Ground-space overlaps and the gap of a qutrit chain with a matrix-product ground state

On an infinite chain with the states |0⟩, |1⟩, |2⟩, Ω has amplitudes ⋯A(s₁)A(s₂)⋯, where
A(0) = [[0,1], [0,1]]
A(1) = [[0,1], [2,2]]
A(2) = [[1,3], [0,−2]]
In H = Σhᵢ, each h projects 2 adjacent sites on the kernel of their density matrix in Ω. Bound the bulk gap Δ.

All bounds are rounded outwards (lower ones down, upper ones up). Percentages come from the printed bounds.

The entries of A(s₁)A(s₂) give the 2-site states that occur in Ω:
(1,1): 2|01⟩ + 2|11⟩ + 6|21⟩ + |22⟩
(1,2): |00⟩ + 2|01⟩ − 2|02⟩ + |10⟩ + 2|11⟩ − 2|12⟩ + 4|20⟩ + 7|21⟩ − 3|22⟩
(2,1): 2|01⟩ + 4|11⟩ + 2|12⟩ − 4|21⟩
(2,2): |00⟩ + 2|01⟩ − 2|02⟩ + 4|10⟩ + 6|11⟩ + 2|12⟩ − 2|20⟩ − 4|21⟩ + 4|22⟩
They span 4 of 9 dimensions. Products of length 2 span all 2×2 matrices and 3 sites have exactly 4 zero-energy states. So on any longer stretch those differ only by their end indices, and Ω is the infinite chain's only one.

Lower bounds. Let εₘ be the least nonzero level of m consecutive terms with open ends. Terms more than 1 apart commute, so their products are ≥ 0, and ‖h‖ ≤ 1. Squaring the block and adding its translates, as Knabe did, then gives Δ ≥ (mεₘ − 1)/(m − 1). Gosset and Mozgunov's weights j(m + 1 − j) on the terms give (35/32)(ε₅ − 1/7) at m = 5. A semidefinite program also finds a γ for which H² − γH splits into positive m-term pieces and positive distant products, so Δ ≥ γ.
m | largest matrix | εₘ ≥ | Knabe | Gosset–Mozgunov | unknowns in the program | γ | seconds
2 | 27 | 0.3749 | none | none | 15 | 0.197 | 0.02
3 | 81 | 0.3325 | none | 0.0451 | 276 | 0.2301 | 0.2
4 | 243 | 0.2997 | 0.0662 | 0.118 | 3003 | 0.23155 | 11
5 | 729 | 0.2810 | 0.101 | 0.151 | – | not run | 0.5

The transfer map E(X) = ΣA(s)XA(s)ᵀ is [[1,3,3,11], [0,−2,2,−3], [0,2,−2,−3], [4,4,4,9]] on X₁₁,X₁₂,X₂₁,X₂₂. From (x + 4)(x³ − 10x² − 11x + 48) = 0 its top eigenvalue is λ = 10.61, with left eigenvector L = [[1,1.188], [1.188,2.403]] and right R = [[1,−0.2921], [−0.2921,1.033]]. The next in modulus is −4, so the correlation length is 1.03.

Inner products of n-site ground states are entries of Eⁿ:
E²: [[45,47,47,92], [−12,−4,−20,−27], [−12,−20,−4,−27], [40,48,48,101]]
E³: [[413,503,503,1041], [−120,−176,−112,−303], [−120,−112,−176,−303], [444,524,524,1061]]
E⁴: [[4577,5403,5403,10894], [−1332,−1444,−1700,−3183], [−1332,−1700,−1444,−3183], [4688,5576,5576,11289]]
They fix δ = ‖G_XY G_YZ − G_XYZ‖, where G projects on the zero-energy states of adjacent stretches X, Y, Z. Following Fannes, Nachtergaele and Werner, cover the chain by blocks XY of m terms, s = |X| = |Z| sites apart. Each is at least εₘ(1 − G), and those projectors add up to an operator with gap at least 1 − 2δ. Averaging over the s placements gives Δ ≥ (s/m)εₘ(1 − 2δ):
2+1+2 sites: δ ≤ 0.589, no bound
2+2+2 sites: δ ≤ 0.178, Δ ≥ (2/3)·0.3325·0.644 ≥ 0.142
3+2+3 sites: δ ≤ 0.178, Δ ≥ (3/4)·0.2997·0.644 ≥ 0.144
3+3+3 sites: δ ≤ 0.0755, Δ ≥ (3/5)·0.2810·0.849 ≥ 0.143
Nachtergaele's martingale method instead sorts an excitation by the leftmost site Z at which it leaves the ground space. If YZ has n sites and m terms, X is infinite and δ√n < 1, then Δ ≥ εₘ(1 − δ√n)²/m:
∞+2+1 sites: δ ≤ 0.167, δ√3 ≤ 0.29, Δ ≥ 0.3749·0.71²/2 ≥ 0.0944
∞+3+1 sites: δ ≤ 0.0716, δ√4 ≤ 0.144, Δ ≥ 0.3325·0.856²/3 ≥ 0.0812
∞+4+1 sites: δ ≤ 0.0259, δ√5 ≤ 0.058, Δ ≥ 0.2997·0.942²/4 ≥ 0.0664
∞+5+1 sites: δ ≤ 0.0101, δ√6 ≤ 0.025, Δ ≥ 0.2810·0.975²/5 ≥ 0.0534

One site has density matrix [[0.202,0.256,−0.0431], [0.256,0.625,0.00667], [−0.0431,0.00667,0.173]]. A single mode Σₓe^(ikx)(Oₓ − ⟨O⟩)Ω is orthogonal to Ω, so Δ is at most its energy f/S, where f and S are the Fourier sums over all x of ⟨O₀†HOₓ⟩ and of the connected Cₓ = ⟨O₀†Oₓ⟩. Cₓ and S come from unrounded values:
O | ⟨O⟩ | C₀, C₁, C₂ | f | k | S | Δ ≤
|0⟩⟨0| | 0.202 | 0.161, −0.0217, −0.00309 | 0.228 − 0.0619 cos k | π/2 | 0.167 | 1.37
|0⟩⟨1| | 0.256 | 0.559, 0.0124, 0.000229 | 0.7613 + 0.2360 cos k | π | 0.5321 | 0.988
|0⟩⟨2| | −0.0431 | 0.172, −0.0122, 0.00943 | 0.258 + 0.00547 cos k | π | 0.223 | 1.14
|1⟩⟨0| | 0.256 | 0.136, 0.0124, 0.000229 | 0.1305 + 0.07405 cos k | π | 0.1092 | 0.517
|1⟩⟨1| | 0.625 | 0.234, 0.0382, 0.0115 | 0.2274 + 0.03474 cos k | 0 | 0.3366 | 0.779
|1⟩⟨2| | 0.00667 | 0.173, −0.0298, 0.0172 | 0.1705 + 0.005689 cos k | π | 0.2949 | 0.559
|2⟩⟨0| | −0.0431 | 0.200, −0.0122, 0.00943 | 0.1545 + 0.05640 cos k | π | 0.2513 | 0.391
|2⟩⟨1| | 0.00667 | 0.625, −0.0298, 0.0172 | 0.512 + 0.141 cos k | π | 0.746 | 0.498
|2⟩⟨2| | 0.173 | 0.143, 0.0321, 0.00595 | 0.1357 + 0.02373 cos k | 0 | 0.2218 | 0.719
Optimizing a plane wave of one tensor that replaces the A's on 1, 2, 3, 4, 5 sites (8, 24, 72, 216, 648 parameters, 2 s) gives Δ ≤ 0.2326, 0.23177, 0.23172, 0.23172, 0.23172 at k = π.

So 0.23155 ≤ Δ ≤ 0.23172, a width of 0.073% of the upper bound. Overlapping blocks reach 62% of the upper bound, and the martingale method 41%.